Sums of squares for the transverse-field Ising comb

Each cell n ∈ ℤ has two spins ½, with Pauli matrices (Xₙ, Yₙ, Zₙ) and (X′ₙ, Y′ₙ, Z′ₙ), and

H = Σₙ [−XₙXₙ₊₁ − XₙX′ₙ − Zₙ − Z′ₙ].

Bound the ground-state energy per cell, e, by writing H as a constant plus squares.

Bounds are rounded outwards (lower ones down, upper ones up), but values after ≈ are rounded to the nearest. Gaps come from the printed numbers, unless stated otherwise.

Term by term, e ≥ −4. Anticommuting terms do better: (−X₁X₂ − Z₁)² = 2 and (−X₁X′₁ − Z′₁)² = 2, so e ≥ −√2 − √2 ≥ −2.829.

A square A†A has a nonnegative mean, and a Pauli string's lies in [−1, 1]. Write ≃ for equality once summed over translates.
A = 1 − 3Z₁ + 4iY₁X′₁ − 3Y₁Y′₁ has A†A = 35 − 6Z₁ − 24Z′₁ − 24X₁X′₁ − 6Y₁Y′₁.
B = 5 − 3Z₂ + Y₂Y′₂ − 4X₁X₂ has B†B = 51 − 30Z₂ + 10Y₂Y′₂ − 40X₁X₂ ≃ 51 − 30Z₁ + 10Y₁Y′₁ − 40X₁X₂.
The summand of H is then ≃ (1/24) A†A + (1/40) B†B − 41/15, so e ≥ −41/15 ≈ −2.7333.

A better choice:
C = 2 − 7Z₁ + 10iY₁X′₁ − 7Y₁Y′₁ has C†C = 202 − 28Z₁ − 140Z′₁ − 140X₁X′₁ − 28Y₁Y′₁.
D = 9 − 4Z₂ + Y₂Y′₂ − 9X₁X₂ − 3iY₁X₂ has D†D = 188 − 54Z₁ − 72Z₂ + 18Y₂Y′₂ − 162X₁X₂ − 24Y₁Y₂ − 6Y₁Z₂Y′₂ ≃ 188 − 126Z₁ + 18Y₁Y′₁ − 162X₁X₂ − 24Y₁Y₂ − 6Y₁Z₂Y′₂.
E = 8 − 5Z₂ + 2Y₂Y′₂ + 2iY₁X₂ − 6X₂X₃ has E†E = 133 − 80Z₂ + 32Y₂Y′₂ + 20Y₁Y₂ − 96X₂X₃ + 8Y₁Z₂Y′₂ ≃ 133 − 80Z₁ + 32Y₁Y′₁ − 96X₁X₂ + 20Y₁Y₂ + 8Y₁Z₂Y′₂.
The summand of H is then ≃ 0.00714 C†C + 0.0037 D†D + 0.0042 E†E − 2.69648 + 0.00212 Z₁ − 0.0004 Z′₁ − 0.0004 X₁X′₁ − 0.00108 Y₁Y′₁ + 0.0026 X₁X₂ + 0.0048 Y₁Y₂ − 0.0114 Y₁Z₂Y′₂, so e ≥ −2.71928, after subtracting the sizes of the leftover strings.

Matrix-product states of bond dimension χ give e ≤ −2.618 (χ = 2 to 32). From its unrounded means, the best has ⟨C†C⟩ = 0.23, ⟨D†D⟩ = 2.3 and ⟨E†E⟩ = 15.5. With their weights these contribute 0.002 + 0.009 + 0.065 = 0.076 to its excess of about 0.101 over −2.71928, and the leftover strings the rest. The best product state found has −2.5981, which puts the correlation energy at about 0.0199. Gaps to −2.618 below are fractions of that.

A semidefinite program finds the best squares built from all strings, of limited length, in a window of sites (ordered 1, 1′, 2, …), with leftover terms of H bounded by their size:

most factors | most sites spanned | window | strings | e ≥ | gap | time
1 | 1 | 4 | 13 | −2.757 | 698% | 0.01 s
1 | 1 | 12 | 37 | −2.685 | 337% | 0.02 s
2 | 2 | 4 | 40 | −2.716 | 492% | 0.01 s
2 | 2 | 10 | 112 | −2.648 | 151% | 0.1 s
2 | 3 | 6 | 100 | −2.653 | 176% | 0.1 s
3 | 3 | 4 | 112 | −2.716 | 492% | 0.05 s
3 | 3 | 6 | 208 | −2.653 | 176% | 0.6 s
2 | 3 | 10 | 184 | −2.632 | 70% | 0.9 s
3 | 4 | 6 | 397 | −2.653 | 176% | 3 s

So −2.632 ≤ e ≤ −2.618. The lower bound comes from the row (2, 3, 10), by a separate certificate that is not printed. The row (2, 2, 10) falls from −2.648 to −2.653 when the squares may not use Xₙ anywhere, −2.650 without Yₙ and −2.649 without ZₙX′ₙ. Dropping XₙZ′ₙ, YₙZ′ₙ, ZₙY′ₙ, X′ₙ or XₙX′ₙ alone widens its unrounded gap by under 1%. Other strings, which it uses no more than these, were not tested.

uncertified mean | best row's optimum | trial state
XₙXₙ₊₁ | 0.788 | 0.814
XₙX′ₙ | 0.616 | 0.628
Zₙ | 0.462 | 0.423
Z′ₙ | 0.765 | 0.753
YₙY′ₙ | −0.162 | −0.125
YₙYₙ₊₁ | −0.113 | −0.064
YₙZₙ₊₁Y′ₙ₊₁ | −0.096 | −0.034